Lattice gas on the honeycomb bilayer, with V₁, V₁′, V₂, V₃ and V₄

The infinite honeycomb bilayer consists of the integer points (x, y, z) with z = 0 or 1 and x − y not divisible by 3, with metric R² = x² + xy + y² + z². Each site has an occupation n = 0 or 1, and H = Σ V nᵢnⱼ, counting each pair once, with couplings labelled by symmetry class.

class | R² | example | pairs per site
1 | 1 | (1,0,0) to (0,1,0), Δz = 0 | 3/2
1′ | 1 | (1,0,0) to (1,0,1), Δz = ±1 | 1/2
2 | 2 | (0,1,0) to (1,0,1) | 3/2
3 | 3 | (2,0,0) to (0,1,0) | 3
4 | 4 | (0,1,0) to (2,0,1), Δz = ±1 | 3

Bound the least energy per site E₀ at each density θ from 0 to 1/2, for (V₁, V₁′, V₂, V₃, V₄) = (20, 9, −3, 6, 4), (20, 3, −7, 6, 4) and (6, 4, 1, 1, 1).

With spatial averages θ = ⟨n⟩ and P = ⟨nᵢnⱼ⟩, the energy per site is E = (3/2)V₁P₁ + (1/2)V₁′P₁′ + (3/2)V₂P₂ + 3V₃P₃ + 3V₄P₄. An inequality that holds in every state of a small cluster can be averaged over all the cluster's symmetry images. That makes it a linear constraint on these moments in any configuration, periodic or not. Below, a, b, c, … are the values on a cluster's sites, in order, and brackets give the classes of their pairs. Coexisting domains of two structures attain the chord between their points (θ, E). Kanamori's method proves a chord to be E₀ by writing E minus the chord as a sum of nonnegative terms.

For (20, 9, −3, 6, 4), E = 30P₁ + (9/2)P₁′ − (9/2)P₂ + 18P₃ + 12P₄. A search of periodic cells suggests these structures, with moments (θ, P₁, P₁′, P₂, P₃, P₄):
I: the empty lattice; (0, 0, 0, 0, 0, 0); E = 0
II: particles only at (1,0,0), (0,1,1), with periods (3,0,0), (0,3,0) (12-site cell); (1/6, 0, 0, 1/18, 0, 0); E = −1/4
III: particles only at (0,1,0), (2,1,0), (3,1,1), (1,3,1), with periods (2,2,0), (−2,4,0) (16-site cell); (1/4, 0, 0, 1/12, 0, 1/12); E = 5/8
IV: particles only at (0,−1,0), (2,0,0), (0,1,0), (1,3,0), (−1,0,1), (1,0,1), (0,2,1), (0,4,1), with periods (3,−3,0), (3,3,0) (24-site cell); (1/3, 0, 0, 2/9, 1/9, 1/18); E = 5/3
V: particles only where 2x − 5y + 6z ≡ 1, 2, 5, 13, 16, 17 mod 24 (32-site cell); (3/8, 0, 0, 1/4, 1/6, 1/12); E = 23/8
VI: particles only where x − y + z ≡ 2 mod 3 (4-site cell); (1/2, 0, 0, 1/2, 1/2, 0); E = 27/4

On the 5-site cluster a (1,−1,0), b (1,0,0), c (2,0,0), d (0,1,0), e (1,0,1) [ab, bc, bd in class 1; be in 1′; ae, ce, de in 2; ac, ad, cd in 3], the integer N = a+b+c+d−e has ⟨N⟩ = 3θ and ⟨N²⟩ = 5θ + 6P₁ − 2P₁′ − 6P₂ + 6P₃, so N(N−1) ≥ 0 gives L₁ = θ + 3P₁ − P₁′ − 3P₂ + 3P₃ ≥ 0.
Chord I–II is exact, as E + (3/2)θ = (3/2)L₁ + (51/2)P₁ + 6P₁′ + (27/2)P₃ + 12P₄ ≥ 0.
On the 6-site cluster a (1,−1,0), b (2,0,0), c (0,1,0), d (1,−1,1), e (2,0,1), f (0,1,1) [ad, be, cf in 1′; ab, ac, bc, de, df, ef in 3; ae, af, bd, bf, cd, ce in 4], N = a+b+c+d+e+f has ⟨N⟩ = 6θ and ⟨N²⟩ = 6θ + 6P₁′ + 12P₃ + 12P₄, so (N−1)(N−2) ≥ 0 gives L₂ = 1 − 6θ + 3P₁′ + 6P₃ + 6P₄ ≥ 0.
Chord II–III is exact, as E − ((21/2)θ − 2) = (3/2)L₁ + 2L₂ + (51/2)P₁ + (3/2)P₃ ≥ 0.
On the centred triangle a (1,−1,0), b (1,0,0), c (2,0,0), d (0,1,0) [ab, bc, bd in 1; ac, ad, cd in 3], N = a+b+c+d has ⟨N⟩ = 4θ and ⟨N²⟩ = 4θ + 6P₁ + 6P₃, so (N−1)(N−2) ≥ 0 gives L₃ = 1 − 4θ + 3P₁ + 3P₃ ≥ 0.
Chord III–IV is exact, as E − ((25/2)θ − 5/2) = (3/2)L₁ + 2L₂ + (1/2)L₃ + 24P₁ ≥ 0.
On the sites of L₁, N = a+2b+c+d−e has ⟨N⟩ = 4θ and ⟨N²⟩ = 8θ + 12P₁ − 4P₁′ − 6P₂ + 6P₃, so (N−1)(N−2) ≥ 0 gives L₄ = 1 − 2θ + 6P₁ − 2P₁′ − 3P₂ + 3P₃ ≥ 0.
On the sites of L₂, N = a+b+c+d+e+f has ⟨N⟩ = 6θ and ⟨N²⟩ = 6θ + 6P₁′ + 12P₃ + 12P₄, so (N−2)(N−3) ≥ 0 gives L₅ = 1 − 4θ + P₁′ + 2P₃ + 2P₄ ≥ 0.
Chord IV–V is exact, as E − (29θ − 8) = (1/2)L₃ + (3/2)L₄ + 6L₅ + (39/2)P₁ + (3/2)P₁′ ≥ 0.
On the tetrahedron a (1,0,0), b (2,0,0), c (0,1,0), d (0,1,1) [ab, ac in 1; cd in 1′; ad in 2; bc in 3; bd in 4], N = a+b+c+d has ⟨N⟩ = 4θ and ⟨N²⟩ = 4θ + 4P₁ + 2P₁′ + 2P₂ + 2P₃ + 2P₄, so (N−1)(N−2) ≥ 0 gives L₆ = 1 − 4θ + 2P₁ + P₁′ + P₂ + P₃ + P₄ ≥ 0.
Chord V–VI is exact, as E − (31θ − 35/4) = 2L₄ + (21/4)L₅ + (3/2)L₆ + 15P₁ + (7/4)P₁′ ≥ 0.

So at chemical potential μ the ground state has θ = 1/6 for −3/2 < μ < 21/2, θ = 1/4 for 21/2 < μ < 25/2, θ = 1/3 for 25/2 < μ < 29 and θ = 3/8 for 29 < μ < 31. A linear program at fixed θ also bounds E₀, starting from the range that the one-site moment leaves each term alone (Fréchet's inequalities). The table gives its bound at the θ of II, III, IV, V and VI as larger clusters are admitted, and the worst gap there, relative to the 33/4 by which VI beats a random arrangement with the same θ, which has E = 15.

θ | 1/6 | 1/4 | 1/3 | 3/8 | 1/2 | gap
each term alone (Fréchet) | −3/4 | −9/8 | −3/2 | −27/16 | −9/4 | 109%
plus L on ≤ 4 sites | −3/4 | −9/8 | 1/2 | 21/16 | 9/2 | 27%
plus L on ≤ 5 sites | −1/4 | −3/8 | 1 | 35/16 | 23/4 | 12%
plus L on ≤ 6 sites | −1/4 | 5/8 | 5/3 | 23/8 | 27/4 | 0

For (20, 3, −7, 6, 4), E = 30P₁ + (3/2)P₁′ − (21/2)P₂ + 18P₃ + 12P₄. The candidates are:
I: θ = 0, E = 0
II: θ = 1/6, E = −7/12
VII: particles only where x − y + z ≡ 2 mod 6 (8-site cell); (1/4, 0, 0, 1/6, 1/12, 0); E = −1/4
IV: θ = 1/3, E = 1/3
VI: θ = 1/2, E = 15/4

Chord I–II is exact, as E + (7/2)θ = (7/2)L₁ + (39/2)P₁ + 5P₁′ + (15/2)P₃ + 12P₄ ≥ 0.
Chord II–VII is exact, as E − (4θ − 5/4) = (7/2)L₁ + (5/4)L₂ + (39/2)P₁ + (5/4)P₁′ + (9/2)P₄ ≥ 0.
On the tetrahedron a (1,0,0), b (2,0,0), c (0,1,0), d (1,0,1) [ab, ac in 1; ad in 1′; bd, cd in 2; bc in 3], N = a+b+c−d has ⟨N⟩ = 2θ and ⟨N²⟩ = 4θ + 4P₁ − 2P₁′ − 4P₂ + 2P₃, so N(N−1) ≥ 0 gives L₇ = θ + 2P₁ − P₁′ − 2P₂ + P₃ ≥ 0.
Chord VII–IV is exact, as E − (7θ − 2) = (1/2)L₁ + 2L₂ + (9/2)L₇ + (39/2)P₁ + (1/2)P₁′ ≥ 0.
Chord IV–VI is exact, as E − ((41/2)θ − 13/2) = (1/2)L₄ + 6L₅ + (9/2)L₇ + 18P₁ + P₁′ ≥ 0.
So θ = 1/6 for −7/2 < μ < 4, θ = 1/4 for 4 < μ < 7 and θ = 1/3 for 7 < μ < 41/2. At θ = 1/2 the linear program's bound, with Fréchet's inequalities always kept, drops from 15/4 to 13/4 without L₅. No other single L matters there.

For (6, 4, 1, 1, 1), E = 9P₁ + 2P₁′ + (3/2)P₂ + 3P₃ + 3P₄. The candidates are:
I: θ = 0, E = 0
VIII: particles only at (0,1,1), (2,1,1), with periods (2,2,0), (−2,4,0) (16-site cell); (1/8, 0, 0, 0, 0, 0); E = 0
II: θ = 1/6, E = 1/12
IX: particles only where x − y + z ≡ 0, 1 mod 6 (8-site cell); (1/4, 0, 0, 1/12, 1/12, 0); E = 3/8
X: particles only at (2,0,0), (0,1,0), (1,0,1), (0,2,1), with periods (3,0,0), (0,3,0) (12-site cell); (1/3, 0, 0, 2/9, 1/6, 0); E = 5/6
XI: particles only at (1,0,0), (2,1,0), (1,3,0), (0,1,1), (3,1,1), (1,2,1), with periods (2,2,0), (−2,4,0) (16-site cell); (3/8, 0, 0, 1/4, 1/4, 0); E = 9/8
VI: θ = 1/2, E = 9/4

Chord I–VIII is exact, as E = 9P₁ + 2P₁′ + (3/2)P₂ + 3P₃ + 3P₄ ≥ 0.
On a (1,−1,0), b (1,0,0), c (2,0,0), d (0,1,0), e (1,−1,1), f (1,0,1), g (2,0,1), k (0,1,1) [ab, bc, bd, ef, fg, fk in 1; ae, bf, cg, dk in 1′; af, be, bg, bk, cf, df in 2; ac, ad, cd, eg, ek, gk in 3; ag, ak, ce, ck, de, dg in 4], N = a+b+c+d+e+f+g+k has ⟨N⟩ = 8θ and ⟨N²⟩ = 8θ + 12P₁ + 8P₁′ + 12P₂ + 12P₃ + 12P₄, so (N−1)(N−2) ≥ 0 gives L₈ = 1 − 8θ + 6P₁ + 4P₁′ + 6P₂ + 6P₃ + 6P₄ ≥ 0.
Chord VIII–II is exact, as E − (2θ − 1/4) = (1/4)L₈ + (15/2)P₁ + P₁′ + (3/2)P₃ + (3/2)P₄ ≥ 0.
Chord II–IX is exact, as E − ((7/2)θ − 1/2) = (1/4)L₂ + (1/4)L₈ + (15/2)P₁ + (1/4)P₁′ ≥ 0.
On the sites of L₈, N = a+b+c+d+e+f+g+k has ⟨N⟩ = 8θ and ⟨N²⟩ = 8θ + 12P₁ + 8P₁′ + 12P₂ + 12P₃ + 12P₄, so (N−2)(N−3) ≥ 0 gives L₉ = 3 − 16θ + 6P₁ + 4P₁′ + 6P₂ + 6P₃ + 6P₄ ≥ 0.
Chord IX–X is exact, as E − ((11/2)θ − 1) = (1/4)L₂ + (1/4)L₉ + (15/2)P₁ + (1/4)P₁′ ≥ 0.
Chord X–XI is exact, as E − (7θ − 3/2) = (3/4)L₅ + (1/4)L₉ + (15/2)P₁ + (1/4)P₁′ ≥ 0.
On a (1,−1,0), b (1,0,0), c (2,0,0), d (0,1,0), e (2,0,1), f (0,1,1) [ab, bc, bd in 1; ce, df in 1′; be, bf in 2; ac, ad, cd, ef in 3; ae, af, cf, de in 4], N = a+b+c+d+e+f has ⟨N⟩ = 6θ and ⟨N²⟩ = 6θ + 6P₁ + 4P₁′ + 4P₂ + 8P₃ + 8P₄, so (N−2)(N−3) ≥ 0 gives L₁₀ = 3 − 12θ + 3P₁ + 2P₁′ + 2P₂ + 4P₃ + 4P₄ ≥ 0.
Chord XI–VI is exact, as E − (9θ − 9/4) = (1/2)L₅ + L₆ + (1/4)L₁₀ + (25/4)P₁ ≥ 0.
So θ = 1/8 for 0 < μ < 2, θ = 1/6 for 2 < μ < 7/2, θ = 1/4 for 7/2 < μ < 11/2, θ = 1/3 for 11/2 < μ < 7 and θ = 3/8 for 7 < μ < 9.

The searches whose results were kept took 0.07 s, with candidate clusters and inequalities already listed.